Choosing N-representability conditions beyond P, Q and G: 7 electrons in 6 orbitals of the radical cation of thioacetone with its C2–S bond stretched to 2.25 Å

C₃H₆S⁺, the radical cation of thioacetone (SMILES CC(C)=S, with its heavy atoms numbered from the left), with its C2–S bond stretched from 1.63 to 2.25 Å. We keep 7 electrons in 6 localized ROHF/6-31G orbitals of the doublet, and freeze the other 32. Filled in the mean field: 1 = s(S), 2 = σ(C2–S), 3 = p(S). Half filled: 4 = p′(S). Empty: 5 = σ*(C2–S), 6 = p(C2).

H = Σ h_pq E_pq + ½ Σ (pq|rs)(E_pq E_rs − δ_qr E_ps), where E_pq = a_p†a_q + b_p†b_q, and a and b annihilate up and down electrons. Our bounds are for this finite model, defined by these rounded integrals, with h_pq = h_qp, (pq|rs) = (qp|rs) = (rs|pq) and all others zero. All energies are in millihartree.
h11 = −3523, h22 = −2930, h33 = −2967, h44 = −3012, h55 = −2660, h66 = −2026, h12 = −180, h15 = 105, h25 = 315, h36 = 134
(11|11) = 542, (11|22) = 340, (11|33) = 473, (11|44) = 489, (11|55) = 393, (11|66) = 216, (22|22) = 516, (22|33) = 332, (22|44) = 332, (22|55) = 452, (22|66) = 432, (33|33) = 464, (33|44) = 424, (33|55) = 361, (33|66) = 230, (44|44) = 491, (44|55) = 366, (44|66) = 220, (55|55) = 443, (55|66) = 380, (66|66) = 573
(12|12) = 32, (13|13) = 101, (14|14) = 106, (15|15) = 64, (16|16) = 4, (23|23) = 15, (24|24) = 12, (25|25) = 139, (26|26) = 36, (34|34) = 26, (35|35) = 18, (36|36) = 17, (45|45) = 19, (46|46) = 1, (56|56) = 21
(11|12) = −7, (11|15) = 18, (11|25) = −108, (11|36) = −49, (22|12) = 34, (22|15) = −56, (22|25) = 80, (22|36) = 18, (33|12) = 11, (33|15) = −11, (33|25) = −78, (33|36) = −44, (44|12) = 11, (44|15) = −10, (44|25) = −86, (44|36) = −38, (55|12) = 16, (55|15) = −29, (55|25) = 28, (66|12) = 12, (66|15) = −41, (66|25) = 147, (66|36) = 52
(12|15) = −44, (12|25) = −3, (12|36) = 2, (13|16) = −20, (13|23) = 11, (13|26) = 7, (13|35) = −10, (13|56) = 3, (14|24) = 10, (14|45) = −11, (15|25) = −15, (15|36) = −8, (16|23) = −2, (16|26) = −4, (16|35) = 1, (16|56) = −2, (23|26) = 10, (23|35) = −13, (23|56) = 9, (24|45) = −14, (25|36) = 38, (26|35) = 3, (26|56) = 26, (34|46) = −5, (35|56) = −1

How cheaply can we bound the energy E of the lowest doublet to within 0.5? The variational 2-RDM (two-electron reduced density matrix) lower bound, or bootstrap, is a semidefinite program. Its unknowns are the one- and two-body moments (expectation values), and it minimizes ⟨H⟩ under conditions that the true state meets. The moments that it finds, the minimizer, need not be those of any state. They can be taken real, and averaged over spin rotations and the changes of orbitals' signs that leave H unchanged. For an open shell, averaging over rotations makes the program smaller but the bound weaker. We start with the sum rules ⟨N⟩ = 7, ⟨E_pq N⟩ = 7⟨E_pq⟩ and ⟨S²⟩ = ¾, and with ⟨O†O⟩ ≥ 0 for every O that removes two electrons (the P condition), adds two (Q) or moves one (G). At each step we try further conditions, going on to larger ones, up to a limit, if none gains much. We shortlist them by their results, and from that list keep the cheapest that meets the target, or else the cheapest that gains at least nine tenths as much as the best.

For orbital 1, say, α1 = a1†a1, β1 = b1†b1, α1′ = 1 − α1, n1 = E11, m1 = 2 − n1, q1 = n1 − 1, S1 is its spin, and z1, s1 and d1 project on zero, single and double occupation. A configuration lists the number of electrons in each orbital. The upper bound comes from a trial state, here the lowest doublet eigenvector, at −13742.06. Its main configurations, with their weights rounded down, are 222100 91.7%, 202120 2.6%, 221101 2.0%, 211111 2.0%, 212110 0.59%, 112120 0.27%. Numbers are computed in floating point unless they are called proved. Proved bounds are rounded outwards. Unproved energies and gains can be off by 1 in their last digit, as we round them so that they add up. Working uses the printed numbers, an expectation value given without working uses the unrounded moments, and a 0 may be a small number rounded.

Step 1. P, Q and G give −13749.31, which leaves a gap of 7.25. We show a few of the moments, rounded, in units of 10⁻⁴. We mostly pick ones that differ a lot from the trial state's, or that a test below depends on.
moment | meaning | trial state | minimizer
d5 | σ*(C2–S) doubly occupied | 318 | 402
m3 | holes in p(S) | 452 | 855
m2n5 | holes in σ(C2–S) times electrons in σ*(C2–S) | 1395 | 1753
m2n6 | holes in σ(C2–S) times electrons in p(C2) | 267 | 501
S4·S5 | spin correlation of p′(S) and σ*(C2–S) | 20 | 150
S4·S6 | spin correlation of p′(S) and p(C2) | −120 | −324
E52 | an electron from σ(C2–S) to σ*(C2–S) | −757 | −787
Against the trial state, the minimizer changes the terms of H that move no electrons by +11.4. Among the others, it saves most on moving an electron from σ(C2–S) to σ*(C2–S) (−8.3), then two electrons from σ(C2–S) and p(S) to σ*(C2–S) and p(C2) (−4.9), then a pair from σ(C2–S) to σ*(C2–S) (−3.2).

To find the numbered tests, we scan thousands of simple inequalities at the minimizer, and pick a few that it breaks, favouring short ones with a large estimated gain. For contrast, we sometimes add one that it meets.

(1) X = α5 + α6 − α2′ takes integer values, so X(X − 1) ≥ 0.
⟨½X(X − 1)⟩ = ⟨α2′ − α2′α5 − α2′α6 + α5α6⟩ = 505 − 499 − 104 + 55 = −43, which is impossible. The trial state gives 17.4. Mixing in 43/60.4 ≈ 71% of the trial state would repair it, so alone it can close at most that much of the gap.

(2) The spin of p′(S) can couple to σ*(C2–S) only while that holds one electron, and S4·S5 is −¾ in a singlet and ¼ in a triplet. So S4·S5 ≤ ¼ s5.
⟨¼ s5 − S4·S5⟩ = ¼(296) − 150 = −76, which is impossible. The trial state gives 48. So alone it can close at most 76/124 ≈ 61% of the gap.

Erdahl's T1 condition is ⟨O†O + OO†⟩ ≥ 0 for any sum O of products of three annihilators. The three-body terms cancel. T2 is like T1, but for products of a creator followed by two annihilators. T2′ extends T2 by letting each of its two squares add its own single annihilators, on any of the same orbitals, to O. Braces limit O to some orbitals. Three sets in braces give the orbitals for each of O's three factors. Doublet or quartet limits O to that spin.
A condition's cost is its number of Lagrange multipliers: one for an equation or inequality, and r(r + 1)/2 for each spin block with r rows, which makes 2034 for P, Q and G. Its least eigenvalue is that of its matrix at the current minimizer, in the moments' units, with a row for each distinct product of operators. Its gain is the rise in the bound when we add it and solve again.
To search for good orbitals for a type of condition, we estimate the gains of many choices, solve with up to three of the most promising, and list the best. Other candidates may just take the orbitals of a numbered test. In all we solve with 13 conditions, and list 7.
condition | cost | least eigenvalue | gain
(2) alone | 1 | – | 0.20
(1) alone | 1 | – | 0.56
(2) for every choice of orbitals | 30 | – | 0.20
T2′ on {4,5} | 81 | −58 | 0.06
doublet T1 on {2,3,5}{2,3,5}{4,5,6} | 300 | −224 | 2.05
quartet T2 on {2,3,5,6} | 300 | −105 | 1.39
T1 on {2,3,5}{2,3,5}{4,5,6} | 328 | −224 | 2.26
We keep doublet T1 on {2,3,5}{2,3,5}{4,5,6}, and the gap falls to 5.20.

Step 2.
moment | meaning | trial state | minimizer
m3 | holes in p(S) | 452 | 775
s4 | p′(S) singly occupied | 10000 | 9866
z2 | σ(C2–S) empty | 282 | 336
m2n5 | holes in σ(C2–S) times electrons in σ*(C2–S) | 1395 | 1591
E52 | an electron from σ(C2–S) to σ*(C2–S) | −757 | −758

(3) X = β1′ + α5 + α6 − α1′ − α2′ takes integer values, so X(X − 1) ≥ 0.
⟨½X(X − 1)⟩ = ⟨α1′ + α2′ − α1′β1′ + α1′α2′ − β1′α2′ − α1′α5 + β1′α5 − α1′α6 + β1′α6 − α2′α5 − α2′α6 + α5α6⟩ = 46 + 472 − 28 + 9 − 18 − 45 + 37 − 11 + 6 − 456 − 106 + 51 = −43, which is impossible. The trial state gives 17.5. So alone it can close at most 43/60.5 ≈ 71% of the gap.

(4) While σ(C2–S) holds one electron, the other orbitals have spin 0 or 1, to make ½ in all. Then S2·S = ½(S² + S2² − (S − S2)²) is ¾ or −¼. So S2·S ≥ −¼ s2.
⟨S2·S⟩ = ⟨¾ s2 + S1·S2 + S2·S3 + S2·S4 + S2·S5 + S2·S6⟩ = ¾(272) + (−14) + (−51) + (−122) + (−175) + 28 = −130
⟨¼ s2 + S2·S⟩ = ¼(272) + (−130) = −62, which is impossible. The trial state gives 50. So alone it can close at most 62/112 ≈ 55% of the gap.

We solve with 21 conditions, and list 11.
condition | cost | least eigenvalue | gain
(4) alone | 1 | – | 0.06
(3) alone | 1 | – | 0.21
T1 on {6}{4,5}{2,3,6} | 65 | −39 | 0.55
T2′ on {4,5} | 81 | −18 | 0.01
T2 on {1,2,5}†{4}{1,2,5} | 216 | −82 | 0.85
T1 on {2,3,5}{2,3,5}{4,5,6} | 328 | −39 | 0.21
doublet T1 on {2,5}{3,5,6}{3,4,5,6} | 351 | −44 | 0.28
T2′ on {2,4,5} | 606 | −73 | 0.58
quartet T2 on {2,3,4,5}†{2,4,5,6}{3,4,5,6} | 820 | −53 | 0.64
T1 on {1,2,3,5,6} | 875 | −46 | 1.14
T1 on {3,6}{2,4,5}{1,2,3,5,6} | 940 | −68 | 1.11
The last addition has cut the gain of T1 on {2,3,5}{2,3,5}{4,5,6} from 2.26 to 0.21. We keep T1 on {1,2,3,5,6}, and the gap falls to 4.06.

Step 3.
moment | meaning | trial state | minimizer
m3 | holes in p(S) | 452 | 720
q4 | excess electrons in p′(S) | 0 | 124
s4 | p′(S) singly occupied | 10000 | 9865
E52 | an electron from σ(C2–S) to σ*(C2–S) | −757 | −792
E42E54 | electrons from σ(C2–S) to p′(S) and from p′(S) to σ*(C2–S) | 1308 | 2040

(5) An orbital that is empty or doubly occupied acts as a spin ½ (Anderson's pseudospin), which adding a pair flips. W = ¼[(n2 − 1)(n4 − 1) + (E24² + E42²)] is a product of the pseudospins of σ(C2–S) and p′(S). It is ¼ or −¾ if neither is singly occupied, and otherwise 0. So W ≤ ¼(1 − s4).
⟨¼(1 − s4) − W⟩ = ⟨¼ − ¼ q4 − ¼ s4 + ¼ m2q4 − ½ E42²⟩ = 2500 − ¼(124) − ¼(9865) + ¼(17) − ½(40) = −13, which is impossible. The trial state gives 0.

(6) Let T = S1 + S2 + S5, the spin of s(S), σ(C2–S) and σ*(C2–S), and X = s2 − s1 − s5. If just 2 is singly occupied, X = 1 and a spin is left over, so T² ≥ ¾. Otherwise X ≤ 0. So T² ≥ ¾X.
⟨T² − ¾X⟩ = ⟨(3/2) s1 + (3/2) s5 + 2 S1·S2 + 2 S1·S5 + 2 S2·S5⟩ = (3/2)(35) + (3/2)(300) + 2(−21) + 2(−11) + 2(−184) = 70.5, so it holds. The trial state gives 127.

(7) This tests the amplitude for moving an electron from σ(C2–S) to σ*(C2–S) with the T2 operators u = b2†a2a5, v = b1†a1a5, w = b3†a3a5 and x = b4†a2a4, writing (u,v) for ⟨u†v + vu†⟩.
(u,u) = ⟨α2β2′α5 + α2′β2α5′⟩ = ⟨α2′ − α2′β2′ − α2′α5 + β2′α5⟩ = 484 − 322 − 456 + 333 = 39
(v,v) = ⟨α1β1′α5 + α1′β1α5′⟩ = ⟨α1′ − α1′β1′ − α1′α5 + β1′α5⟩ = 42 − 25 − 42 + 34 = 9
(w,w) = ⟨α3β3′α5 + α3′β3α5′⟩ = ⟨α3′ − α3′β3′ − α3′α5 + β3′α5⟩ = 360 − 33 − 81 + 115 = 361
(x,x) = ⟨α2α4β4′ + α2′α4′β4⟩ = ⟨α4 − α2′α4 + α2′β4 − α4β4⟩ = 5062 − 295 + 198 − 130 = 4835
(u,v) = ⟨−a1†b2†b1a2⟩ = −14
(u,w) = ⟨−a2†b3†b2a3⟩ = −57
(u,x) = ⟨−a5†b4†b2a4⟩ = −547
(v,w) = ⟨−a1†b3†b1a3⟩ = 2
(v,x) = 0
(w,x) = 0
For O = 11u + 4v + 2w + x, (O,O) = 121(39) + 16(9) + 4(361) + 4835 + 88(−14) + 44(−57) + 22(−547) + 16(2) + 8(0) + 4(0) = −4600, which is impossible. The trial state gives 2938. So alone it can close at most 4600/7538 ≈ 61% of the gap.

We can ask that a few orbitals have a positive reduced density matrix, with only the electron numbers and spins that the other orbitals can complete. Its higher moments are new unknowns, shared with any other condition on those orbitals. A density matrix has a row for each allowed state. Higher moments are chosen to make the least eigenvalue as large as possible, even where kept conditions share them.
We solve with 27 conditions, and list 12. From a long list like this one we also drop some at random, but never the best of all.
condition | cost | least eigenvalue | gain
(7) alone | 1 | – | 0.30
(5) alone | 1 | – | 0.02
(5) for every choice of orbitals | 30 | – | 0.02
T2′ on {4,5} | 81 | −19 | 0.04
T2 on {1,2,5}†{4}{1,2,5} | 216 | −75 | 0.83
quartet T2 on {1,2,4,5} | 300 | −65 | 0.44
T2′ on {2,4,5} | 606 | −65 | 0.58
T2 on {1,2,5}†{2,4}{1,4,5} | 681 | −75 | 0.83
density matrix of {1,2,4,5} | 846 | −1.7 | 1.13
T1 on {3,6}{2,4,5}{1,2,3,5,6} | 940 | −95 | 0.55
quartet T2 on {1,2,3,4,5,6}†{2,4,5,6}{3,4,5,6} | 1830 | −63 | 0.72
all of T1 | 2695 | −98 | 1.03
We keep the density matrix of {1,2,4,5}, and the gap falls to 2.93.

Step 4.
moment | meaning | trial state | minimizer
m3 | holes in p(S) | 452 | 756
q4 | excess electrons in p′(S) | 0 | 123
s4 | p′(S) singly occupied | 10000 | 9865
E52 | an electron from σ(C2–S) to σ*(C2–S) | −757 | −832
E52E63 | electrons from σ(C2–S) to σ*(C2–S) and from p(S) to p(C2) | −2573 | −3077
Against the trial state, the minimizer changes the terms of H that move no electrons by +9.05. Among the others, it saves most on moving an electron from σ(C2–S) to σ*(C2–S) (−5.87), then two electrons from σ(C2–S) and p(S) to σ*(C2–S) and p(C2) (−3.87).

Three-positivity is ⟨O†O⟩ ≥ 0 for every O with terms of degree one and three, with the three-body moments as new unknowns.
We solve with 5 conditions, and list 4.
condition | cost | least eigenvalue | gain
T2 on {2,3,5,6}†{4}{2,3,5,6} | 664 | −78 | 0.20
all of T1 | 2695 | −84 | 0.52
three-positivity on {2,3,4,6} | 5732 | −45 | 0.44
T2′ on {1,2,3,4,5,6}†{2,4,5,6}{2,3,4,5,6} | 14076 | −83 | 1.73
We keep T2′ on {1,2,3,4,5,6}†{2,4,5,6}{2,3,4,5,6}, and the gap falls to 1.20.

We stop here, as the conditions have grown too costly.

These four additions cost 16097, and fall short of the target. Leaving out each addition in turn would lose 0.00, 0.03, 0.34 and 1.73. For comparison, P, Q and G would leave 3.03 with all of T1 at a cost of 2695, or 0.76 with all of T2′ at a cost of 30201.

For the member of the multiplet with Sz = S, which S₊ annihilates, instead of the average over rotations, P, Q and G alone would cost 5772 and leave an energy gap of 3.28.

For the conditions that we kept, the Lagrange multipliers write H as a constant plus terms with nonnegative expectation values (a sum-of-squares certificate, too long to print). Rounding them and the trial state, checking in exact arithmetic and rounding the result outwards proves −13743.26 ≤ E ≤ −13742.05.
Evaluating the certificate in the trial state shows where the remaining gap is, rounded so as to add up: 0.03 in P, 0.16 in Q, 0.46 in G, 0.03 in T1 on {1,2,3,5,6}, 0.05 in the density matrix of {1,2,4,5} and 0.47 in T2′ on {1,2,3,4,5,6}†{2,4,5,6}{2,3,4,5,6}. The other condition has under 0.01.